Quantum Max Cut on a square trapezohedron, with weights

On 10 qubits, hᵢⱼ = (1 − SWAPᵢⱼ)/2 projects on a singlet. Bound the top eigenvalue λ of Σ w hᵢⱼ over the 16 edges:
w = 3 on 1–9, 2–10, 3–9, 4–10, 5–9, 6–10, 7–9, 8–10
w = 2 on 1–2, 1–8, 2–3, 3–4, 4–5, 5–6, 6–7, 7–8

Bounds are rounded outwards (lower ones down, upper ones up). Percentages come from the printed bounds, and the share of λ that the cut achieves is rounded down.

Any state's score bounds λ from below. A maximum cut, {1,3,5,7,10} | {2,4,6,8,9}, takes every edge, and scores 40/2 as a product state. Singlets on the matching 1–2, 3–9, 4–5, 6–10, 7–8 leave 1/4 on the other edges, and score 12 + 28/4 = 19.

From above, a star of d edges has Σh ≤ (d+1)/2, so the positive parts of 2⟨h⟩ − 1 form a fractional matching. Its dual, yᵢ + yⱼ ≥ w with y = 3 on {10}, 2 on {1,3,5,7} and 1 on {9} (0 elsewhere), gives λ ≤ (40 + 12)/2 = 26.

Squares of Hermitian operators are nonnegative, and expand by h² = h and {hᵢⱼ, hᵢₖ} = (hᵢⱼ + hᵢₖ − hⱼₖ)/2. Images are under the 16 symmetries generated by (2 8)(3 7)(4 6) and (1 2 3 4 5 6 7 8)(9 10).
  (2 − (h₁,₂ + h₁,₈ + h₁,₉))² = 4 − 2(h₁,₂ + h₁,₈ + h₁,₉) − 0.5(h₂,₈ + h₂,₉ + h₈,₉), weight 5, 8 images
  (5 − 2(h₁,₉ + h₃,₉ + h₅,₉ + h₇,₉))² = 25 − 10(h₁,₉ + h₃,₉ + h₅,₉ + h₇,₉) − 2(h₁,₃ + h₁,₅ + h₁,₇ + h₃,₅ + h₃,₇ + h₅,₇), weight 2, 2 images
The weighted sum is ≥ 0, with constant 8×5×4 + 2×2×25 = 260. Dropping non-edges, each coefficient of −h should reach 10w:
  8 edges like 1–2: 2×5×2 = 20
  8 edges like 1–9: 5×2 + 2×10 = 30
So λ ≤ 260/10 = 26.

Diagonalization certifies 25.1822 ≤ λ ≤ 25.1823. Measured from the lower end, the stars are 3.2% off and these squares 3.2%. At level k of a hierarchy, a semidefinite program finds the best sum of squares of degree-k polynomials in Paulis or swaps:
  Pauli level 1 (7 moments): λ ≤ 40.0001, 59% off
  swap level 1 (63 moments): λ ≤ 25.3657, 0.73% off
  Pauli level 2 (63 moments, 0.1 s): λ ≤ 25.2624, 0.32% off
  swap level 1 plus products of two edges (230 moments, 0.3 s): λ ≤ 25.1823, <0.001% off

Uncertified ⟨h⟩ at swap level 1 (in brackets, the top eigenstate), for one edge of each symmetry class: 0.67 (0.66) on 1–2, 0.61 (0.61) on 1–9.

Total spin 5 scores 0. For each lower total spin S, the top eigenvalue, and its bound from swap level 1 with ⟨hS²⟩ = S(S+1)⟨h⟩ imposed:
  S = 4, irrep [9,1], dimension 10 − 1 = 9: x/2 ≈ 8.760, where x² − 23x + 96 = 0; bound 8.761
  S = 3, irrep [8,2], dimension 45 − 10 = 35: 16.433; bound 16.603
  S = 2, irrep [7,3], dimension 120 − 45 = 75: 20.703; bound 21.050
  S = 1, irrep [6,4], dimension 210 − 120 = 90: 23.668; bound 23.977
  S = 0, irrep [5,5], dimension 252 − 210 = 42: 25.182; bound 25.366
Only S = 0 has a bound reaching λ.

By the printed squares alone, the cut achieves 20/26 ≥ 76.9% of λ.